Grand potential of free fermions on the Cairo pentagonal lattice with two types of bond at T = 1

The infinite Cairo pentagonal lattice has sites A to F in each cell (r₁,r₂). With a bare letter meaning cell 0, the bonds of type 1 are the translates of A–B, A–E(0,−1), B–C(1,0), B–D, B–F(0,−1), C–E, D–E and E–F(−1,0); those of type 2 are the translates of A–C and D–F. Spinless fermions hop with the one-particle matrix h, whose elements are −2 on type 1 and −1 on type 2, at zero chemical potential. With Boltzmann's constant 1, bound W = −T ln 2 − Ω, where Ω is the grand potential per site.

Bounds are rounded outwards (lower ones down, upper ones up), and the gaps between them come from the printed numbers. The factor by which the site weights grow is rounded up to a multiple of 1/2.

Over h's eigenvalues ε, Ω = ⟨ε⟩/2 − T⟨ln 2cosh(ε/2T)⟩. So W is the mean of g(x) = ln cosh((1/2)√x) over the spectrum of x = h². As a sum of T ln(1 + x/ν²) over Matsubara frequencies ν, g has derivatives of alternating sign. The absolute entries of h map the site weights (3, 4, 3, 3, 4, 3) to (19, 24, 19, 19, 24, 19), at most 13/2 times as much, so x ≤ 169/4.

Summing the squares in a row of hᵏ gives the diagonal of h²ᵏ.
At A, C, D and F, h²: 2×2² + 1² = 9; h⁴: 9² + 6×4² + 2×2² = 185; h⁶: 2×42² + 17² + 6×8² + 12×4² = 4393; h⁸: 185² + 6×104² + 2×58² + 2×32² + 4×20² + 16×16² + 6×8² + 2×4² = 114009.
At B and E, h²: 4×2² = 16; h⁴: 16² + 4×4² + 4×2² = 336; h⁶: 4×42² + 12×8² + 8×4² = 7952; h⁸: 336² + 4×132² + 4×58² + 4×32² + 16×16² + 12×8² = 205008.

For k = 0, 1, …, the moments mₖ = ⟨xᵏ⟩ begin 1, 34/3, 706/3, 16738/3, 144342, 12002594/3, 351900226/3, 10797866722/3. The means of (169/4 − x)xᵏ begin 371/12, 487/2, 8727/2, 548309/6, 12585509/6, 310418741/6.

A Gauss, Radau or Lobatto rule replaces the spectrum by a few weighted nodes with the same moments up to order K, fixing none, one or both ends of x's range as nodes. The others are the roots of a polynomial that is orthogonal under the weight which vanishes at those ends. The rule integrates a Hermite interpolant of g, whose remainder has one sign, so rules with a node at 0 give lower bounds and the others upper bounds.
K = 1: Lobatto gives (371/507) g(0) + (136/507) g(169/4), so W ≥ 0.686.
   Gauss gives g(34/3), so W ≤ 1.025.
K = 2: Radau gives (481/1059) g(0) + (578/1059) g(353/17), so W ≥ 0.870.
   Radau gives 0.8994 g(2922/371) + 0.10058 g(169/4) ≈ 0.6914 + 0.2573, so W ≤ 0.949.
K = 3: Lobatto gives 0.4101 g(0) + 0.5585 g(8727/487) + 0.03136 g(169/4) ≈ 0 + 0.803 + 0.080, so W ≥ 0.883.
   Gauss, from the roots of 481x² − 13105x + 35328, gives 0.60810 g(3.0335) + 0.3919 g(24.21) ≈ 0.2062 + 0.6954, so W ≤ 0.902.
K = 4: Radau, from the roots of 276x² − 11351x + 99827, gives 0.3620 g(0) + 0.433249 g(12.7428) + 0.2048 g(28.38) ≈ 0 + 0.48501 + 0.40455, so W ≥ 0.8895.
   Radau, from the roots of x² − 23.314x + 42.481, gives 0.5342 g(1.992) + 0.4497 g(21.32) + 0.01613 g(169/4) ≈ 0.1233 + 0.7309 + 0.0413, so W ≤ 0.8955.
K = 5: Lobatto, from the roots of 138984x² − 4846335x + 34685639, gives 0.3403 g(0) + 0.351277 g(10.0586) + 0.2999 g(24.81) + 0.008505 g(169/4) ≈ 0 + 0.32799 + 0.54107 + 0.02176, so W ≥ 0.8908.
   Gauss, from the roots of 108403x³ − 5388766x² + 64560171x − 68342144, gives 0.4634 g(1.170) + 0.42573 g(17.179) + 0.110885 g(31.3613) ≈ 0.06471 + 0.59387 + 0.23403, so W ≤ 0.8927.

Gaps are relative to the last row's midpoint, W ≈ 0.892, and some odd K are skipped.
K | W ≥ | W ≤ | gap/W
6 | 0.89152 | 0.89214 | 0.070%
7 | 0.89166 | 0.89187 | 0.024%
8 | 0.891767 | 0.891831 | 0.0072%
10 | 0.8917958 | 0.8918032 | 0.00083%
12 | 0.89179899 | 0.89179988 | 0.00010%
These rules and 20 exact moments took 0.2 s. The high-temperature series begins 17/12 − 353/288 + 8369/4320 − 136323/35840 ≈ −1.675, with growing terms from the second on. Over a range of T, K = 8 gives:
T | W ≥ | W ≤
4 | 0.336703 | 0.336704
2 | 0.596373 | 0.596375
1 | 0.891767 | 0.891831
1/2 | 1.1114 | 1.1143
1/4 | 1.236 | 1.254

Now reverse the hopping's sign on the B–C(1,0) and B–D bonds.
At A, C, D and F, h²: 2×2² + 1² = 9; h⁴: 9² + 6×4² + 2×2² = 185; h⁶: 2×42² + 17² + 6×8² + 12×4² = 4393; h⁸: 185² + 6×104² + 2×58² + 2×32² + 10×16² + 4×12² + 6×8² + 2×4² = 111449.
At B and E, h²: 4×2² = 16; h⁴: 16² + 4×4² + 4×2² = 336; h⁶: 4×42² + 12×8² + 8×4² = 7952; h⁸: 336² + 4×132² + 4×58² + 4×32² + 4×16² + 12×8² = 201936.
The moments become 1, 34/3, 706/3, 16738/3, 424834/3, 3758518, …, first differing at m₄. With the same K for both models, it takes K = 5 to prove that this lowers Ω, by W ≥ 0.8928 against the old bound, W ≤ 0.8927.